Error bounds on the occupation of π₈ in fluorene

Fluorene, C₁₃H₁₀, has the SMILES c1ccc2c(c1)Cc1ccccc1-2, whose order numbers its heavy atoms. Its heavy atoms are held planar, with these (x, y, z) in Å and their images under x → −x and y → −y: C1 (0, −3.46, 0.08), C2 (0, −3.02, −1.24), C3 (0, −1.65, −1.54), C4 (0, −0.73, −0.48), C5 (0, −1.18, 0.85), C6 (0, −2.55, 1.14), C7 (0, 0, 1.80), H on C7 (0.88, 0, 2.46). The other hydrogens lie on the outer bisectors, with C–H = 1.09 Å. π means odd in x. Ĥ is the Coulomb Hamiltonian of 6 of its 14 valence π electrons (82 electrons in all are frozen) in 10 orbitals: π₅² π₆² π₇² of Hartree–Fock (RHF) in 6-31G, and the 7 virtual π combinations closest to the STO-3G space. Its rounded integrals define a finite-basis problem, not the continuum one. Energies are in mEh, with totals counted from E(RHF) = −497.954 Eh. The Fock levels are π₅ −333, π₆ −323, π₇ −284 (16% each on C1 and C10), π₈ 180 (15% each on C1 and C10), π₉ 225, π₁₀ 236 (14% each on C5 and C8), π₁₁ 291 (18% each on C1 and C10), π₁₂ 427 (12% each on C1 and C10), π₁₃ 499 (17% each on C13 and C4) and π₁₄ 691 (46% on C7). Percentages are uncertified weights of orbitals on atoms and, below, of vectors in excitations i → a of the RHF determinant (only the largest are listed).

ψ is the lowest of 2500 ¹A₁ states (in C₂v), and A is the occupation of π₈, the number of electrons in that orbital. Operators are projected on these states. Enclose ⟨A⟩ in ψ from the means E, a and standard deviations σ, Δ of Ĥ, A in trial states φ: Ritz vectors in the Hartree–Fock determinant's Krylov spaces. A sharp floor under the second level may be used. Bounds are rounded outwards. Widths are taken from the printed bounds; other table entries, intermediate steps and diagnostics use unrounded values.

As an exception, ratios quoted in the text come from the printed numbers. Bounds on sin θ are rounded up, and the worst-case cos θ down.

The one-electron matrix of A has the rounded eigenvalues 0 (×9), 1. Filling the unrounded ones from either end with 3 pairs gives A₋ = 0 ≤ A ≤ A₊ = 2. The determinant is an eigenstate of A, with Δ = 0, and its σ² = 201² is 15% π₅ π₆ → π₉ π₁₀, 8.1% π₆ π₇ → π₈ π₁₀ and 7.4% π₅ π₇ → π₁₀ π₁₁. The second ¹A₁ level (47% π₆ → π₈), rounded down, is β = 239. A verified Cholesky factorization of Ĥ − β plus a rank-one term proves that only ψ lies below it (this step needs the whole matrix, and is not timed below).

Write ψ = φ cos θ + χ sin θ, with χ ⊥ φ. Any admixture of levels above β adds to the spread of φ's energy, so (Temple, Eckart) tan θ ≤ σ/(β − E), which for Krylov 2 is 78.74/(239 + 41.9): at worst, sin θ = 0.270 and cos θ = 0.9628. If B ⪰ 0 has mean b in φ, Cauchy–Schwarz gives ⟨B⟩ ≥ ⟨ψ|B|φ⟩²/b ≥ (b cos θ − Δ sin θ)²/b for a positive bracket (Weinhold). Here a = 0.015 and Δ = 0.1445. For B = A the bracket is 0.015×0.9628 − 0.1445×0.270 = −0.025, which adds nothing to A₋. For B = 2 − A the bracket is 1.985×0.9628 − 0.1445×0.270 = 1.872, so ⟨A⟩ ≤ 2 − 1.872²/1.985 ≈ 0.24.

The same steps for each trial state, with the milliseconds taken to find it, give:
φ | dimension | ms | E | σ | a | Δ | sin θ ≤ | lower | upper
RHF | 1 | <0.1 | 0.0 | 201 | 0.000 | 0 | 0.644 | A₋ | 0.83
Krylov 2 | 2 | 9 | −41.9 | 78.7 | 0.015 | 0.145 | 0.270 | A₋ | 0.24
Krylov 4 | 4 | 16 | −47.7 | 18.1 | 0.025 | 0.188 | 0.0631 | 0.007 | 0.057
Krylov 6 | 6 | 21 | −47.9 | 5.47 | 0.027 | 0.193 | 0.0191 | 0.019 | 0.035
Krylov 8 | 8 | 26 | −47.9 | 1.55 | 0.0271 | 0.195 | 0.00542 | 0.0250 | 0.0294
Krylov 12 | 12 | 38 | −47.9 | 0.132 | 0.02737 | 0.195 | 0.000461 | 0.02718 | 0.02755
Krylov 16 | 16 | 49 | −47.9 | 0.0166 | 0.027378 | 0.196 | 5.79×10⁻⁵ | 0.027355 | 0.027401

The width at Krylov 16 is 0.17% of 0.0274, the distance from RHF's 0 to the uncertified true 0.0274.

Diagonalization (uncertified) gives E₀ = −47.94 and ⟨A⟩ = 0.0273766, and locates the slack. For some of the trial states, the table compares the bound on sin θ that an exact E₀ would allow with the true value, and then shows what the error χ is made of and how much it changes ⟨A⟩:
φ | E − E₀ | Eckart's √((E − E₀)/(β − E₀)) | true sin θ | χ | cosine of χ and (A − a)φ | linear term, sin 2θ ⟨χ, Aφ⟩ | ⟨A⟩ − a
Krylov 2 | 6.0 | 0.15 | 0.088 | 79% doubles | 0.35 | 0.0088 | 0.013
Krylov 4 | 0.24 | 0.030 | 0.017 | 71% doubles | 0.28 | 0.0018 | 0.0021
Krylov 6 | 0.020 | 0.0083 | 0.0050 | 62% doubles | 0.33 | 0.00064 | 0.00066
Krylov 8 | 0.0018 | 0.0026 | 0.0016 | 58% doubles | 0.39 | 0.00024 | 0.00024
Krylov 12 | 1.7×10⁻⁵ | 0.00025 | 0.00018 | 75% singles | 0.11 | 7.9×10⁻⁶ | 7.9×10⁻⁶

At Krylov 4, the bound on sin θ is 3.7 times the truth: it allows for an error only 287 above E₀, while the root-mean-square excitation is 1040.

With Krylov 16's sin θ ≤ 5.79×10⁻⁵, other observables are bounded too:
observable | range | RHF | a | Δ | lower | upper
kinetic energy, ½Σp² over the 6 active electrons (in Eh) | [6.45, 14.47] | 6.5033 | 6.61755 | 0.512 | 6.61748 | 6.61761
number of promoted electrons, the total occupation of the orbitals that RHF leaves empty | [0, 6] | 0 | 0.12350 | 0.492 | 0.12343 | 0.12356